One electron on the bare nuclei of C₃H₇FO (SMILES CC(F)CO)

The 12 nuclei of C₃H₇FO are fixed by this idealized Z-matrix, in bohr and degrees:
C1
C2 C1 2.85
F3 C2 2.6 C1 108
C4 C2 2.9 C1 112 F3 −120
O5 C4 2.7 C2 110 C1 −175
H6 C1 2.05 C2 110 F3 −60
H7 C1 2.05 C2 111 F3 180
H8 C1 2.05 C2 111 F3 60
H9 C2 2.05 C1 111 H6 60
H10 C4 2.05 C2 111 C1 65
H11 C4 2.05 C2 111 C1 −55
H12 O5 1.85 C4 106 C2 −55
One nonrelativistic electron in ℝ³ has H = −½Δ − Σ Zᵢ/rᵢ in atomic units. We enclose the deepest levels of this ion, C₃H₇FO⁴¹⁺.

Bounds are rounded outwards (lower ones down, upper ones up). Percentages come from the printed numbers.

Near a nucleus Z, the other 11 attract by Φ + U₁ + U₂ + …, where the multipole Uₗ has the angular mean square (Mₗrˡ)²/(2l+1), so M₁ is the field. Its 1s level should be near e = −Z²/2 − Φ. Distances are shown rounded, but all sums use them unrounded.
C1: Φ = 6/2.85 + 9/4.41 + 6/4.77 + 8/7.12 + 3×1/2.05 + 1/4.06 + 1/5.34 + 1/5.19 + 1/7.46 ≈ 8.751, so e ≈ −26.751. The fields, 0.74 from C2, 0.46 from F3, 0.26 from C4, 0.24 from H6 and 7 more, combine to M₁ = 1.37; M₂ = 0.275 and M₃ = 0.201.
C2: Φ = 6/2.85 + 9/2.6 + 6/2.9 + 8/4.59 + 1/4.04 + 2×1/4.06 + 1/2.05 + 2×1/4.11 + 1/4.76 ≈ 11.304, so e ≈ −29.304. The fields, 1.3 from F3, 0.74 from C1, 0.71 from C4, 0.38 from O5 and 7 more, combine to M₁ = 0.962; M₂ = 0.328 and M₃ = 0.334.
F3: Φ = 6/4.41 + 6/2.6 + 6/4.48 + 8/5.40 + 1/4.90 + 1/6.20 + 2×1/4.93 + 1/3.81 + 1/6.26 + 1/4.61 ≈ 7.900, so e ≈ −48.400. The fields, 0.89 from C2, 0.31 from C1, 0.30 from C4, 0.27 from O5 and 7 more, combine to M₁ = 1.73; M₂ = 0.418 and M₃ = 0.130.
C4: Φ = 6/4.77 + 6/2.9 + 9/4.48 + 8/2.7 + 1/6.54 + 2×1/5.25 + 1/4.02 + 2×1/2.05 + 1/3.67 ≈ 10.330, so e ≈ −28.330. The fields, 1.1 from O5, 0.71 from C2, 0.45 from F3, 0.26 from C1 and 7 more, combine to M₁ = 1.20; M₂ = 0.331 and M₃ = 0.271.
O5: Φ = 6/7.12 + 6/4.59 + 9/5.40 + 6/2.7 + 1/8.61 + 1/7.68 + 1/7.77 + 1/4.89 + 2×1/3.87 + 1/1.85 ≈ 7.677, so e ≈ −39.677. The fields, 0.82 from C4, 0.31 from F3, 0.29 from H12, 0.28 from C2 and 7 more, combine to M₁ = 1.60; M₂ = 0.349 and M₃ = 0.163.

Cutting space into disjoint balls and their exterior, with Neumann conditions, lowers every level. For a nucleus alone in a ball of radius d, the slopes of hydrogen's regular s and p solutions at Zd give floors, in units of Z²: F (d = 1.1) has its first two levels above −0.501×81 and −0.142×81; O (d = 1) has its first two levels above −0.501×64 and −0.159×64; C (d = 0.9) has its first two levels above −0.504×36 and −0.183×36; H (d = 0.6) has no level under −2.557. In C2's ball the others attract by at most Σ Z/(distance − 0.9) ≈ 6/1.95 + 9/1.7 + 6/2 + 8/3.69 + 1/3.14 + 2×1/3.16 + 1/1.15 + 2×1/3.21 + 1/3.86, which rounds up to 16.3. The exterior's potential is harmonic, so it is lowest on some ball's surface. For each ball, here are that attraction, the floors under its first two levels, and the floor under the potential on its surface.
ball | others | first | second | surface
C1 | 12.1 | −30.3 | −18.7 | −18.8
C2 | 16.3 | −34.5 | −22.9 | −23.0
F3 | 11.3 | −51.9 | −22.9 | −19.5
C4 | 14.6 | −32.8 | −21.2 | −21.3
O5 | 10.8 | −42.9 | −21.0 | −18.8
H12 (the worst H) | 14.0 | −16.6 | – | −15.7
So at most 5 levels lie under ρ = −23, set by C2's surface, and the ground energy is at least −51.9, against −882 for the united atom.

With that count, Temple's lower bound lies about σ²/(−23 − e) under the energy of a trial function with variance σ². A plain 1s has σ² ≈ M₁²/Z² + 9M₂²/2Z⁴ + 45M₃²/Z⁶. The factor 1 + Σ Uₗ(1/(lZ²) + r/((l+1)Z)), over l ≤ L, cancels those multipoles and gains about 9M₁²/4Z⁴ + 15M₂²/2Z⁶ + 525M₃²/8Z⁸.
C1: σ² ≈ 1.37²/36 + 0.275²/288 + 0.201²/1037 ≈ 0.052, and with every remainder bounded it is at most 0.053, costing 0.053/3.75 = 0.014. Polarizing gains 0.0033 + 1.2×10⁻⁵ + 1.6×10⁻⁶, and leaves σ² ≤ 0.00064, 0.00017, 0.00012 for L = 1, 2, 3.
C2: σ² ≈ 0.962²/36 + 0.328²/288 + 0.334²/1037 ≈ 0.026, and with every remainder bounded it is at most 0.027, costing 0.027/6.30 = 0.0043. Polarizing gains 0.0016 + 1.7×10⁻⁵ + 4.4×10⁻⁶, and leaves σ² ≤ 0.00056, 0.00018, 4.0×10⁻⁵ for L = 1, 2, 3.
F3: σ² ≈ 1.73²/81 + 0.418²/1458 + 0.130²/11810 ≈ 0.037, and with every remainder bounded it is at most 0.037, costing 0.037/25.4 = 0.0015. Polarizing gains 0.0010 + 2.5×10⁻⁶ + 2.6×10⁻⁸, and leaves σ² ≤ 0.00017, 1.0×10⁻⁵, 8.0×10⁻⁶ for L = 1, 2, 3.
C4: σ² ≈ 1.20²/36 + 0.331²/288 + 0.271²/1037 ≈ 0.040, and with every remainder bounded it is at most 0.042, costing 0.042/5.33 = 0.0079. Polarizing gains 0.0025 + 1.8×10⁻⁵ + 2.9×10⁻⁶, and leaves σ² ≤ 0.00057, 0.00017, 6.9×10⁻⁵ for L = 1, 2, 3.
O5: σ² ≈ 1.60²/64 + 0.349²/910 + 0.163²/5825 ≈ 0.040, and with every remainder bounded it is at most 0.041, costing 0.041/16.7 = 0.0025. Polarizing gains 0.0014 + 3.5×10⁻⁶ + 1.0×10⁻⁷, and leaves σ² ≤ 0.00020, 2.2×10⁻⁵, 1.6×10⁻⁵ for L = 1, 2, 3.

Lehmann's method treats the 5 functions together: if (H−λ)(H−ρ) is negative on the span of m of them, m levels lie between λ and ρ. Terms between sites are bounded by Cauchy–Schwarz. This and Ritz's upper bounds take 0.6 s of interval arithmetic. The table has each level's enclosure without polarization, its widths before rounding as L grows, and the best enclosure.
level | near | L=0 | widths at L=1, 2, 3 | best | width/Φ
1 | F3 | [−48.4012, −48.3997] | 7×10⁻⁶, 3×10⁻⁷, 3×10⁻⁷ | [−48.4007526, −48.4007522] | 5×10⁻⁶%
2 | O5 | [−39.6791, −39.6766] | 1×10⁻⁵, 1×10⁻⁶, 8×10⁻⁷ | [−39.6780788, −39.6780779] | 1×10⁻⁵%
3 | C2 | [−29.3078, −29.3035] | 9×10⁻⁵, 3×10⁻⁵, 6×10⁻⁶ | [−29.305177, −29.305169] | 7×10⁻⁵%
4 | C4 | [−28.3377, −28.3299] | 0.0001, 3×10⁻⁵, 1×10⁻⁵ | [−28.33255, −28.33253] | 0.0002%
5 | C1 | [−26.766, −26.751] | 0.0002, 4×10⁻⁵, 3×10⁻⁵ | [−26.75433, −26.75429] | 0.0005%

The C levels spread over at least 2.55, from C2 up to C1. To more digits C1's e is in [−26.7510100, −26.7510099], so level 5 lies between 0.00328 and 0.00333 below it. The balls' −51.9 was 7.2% too low.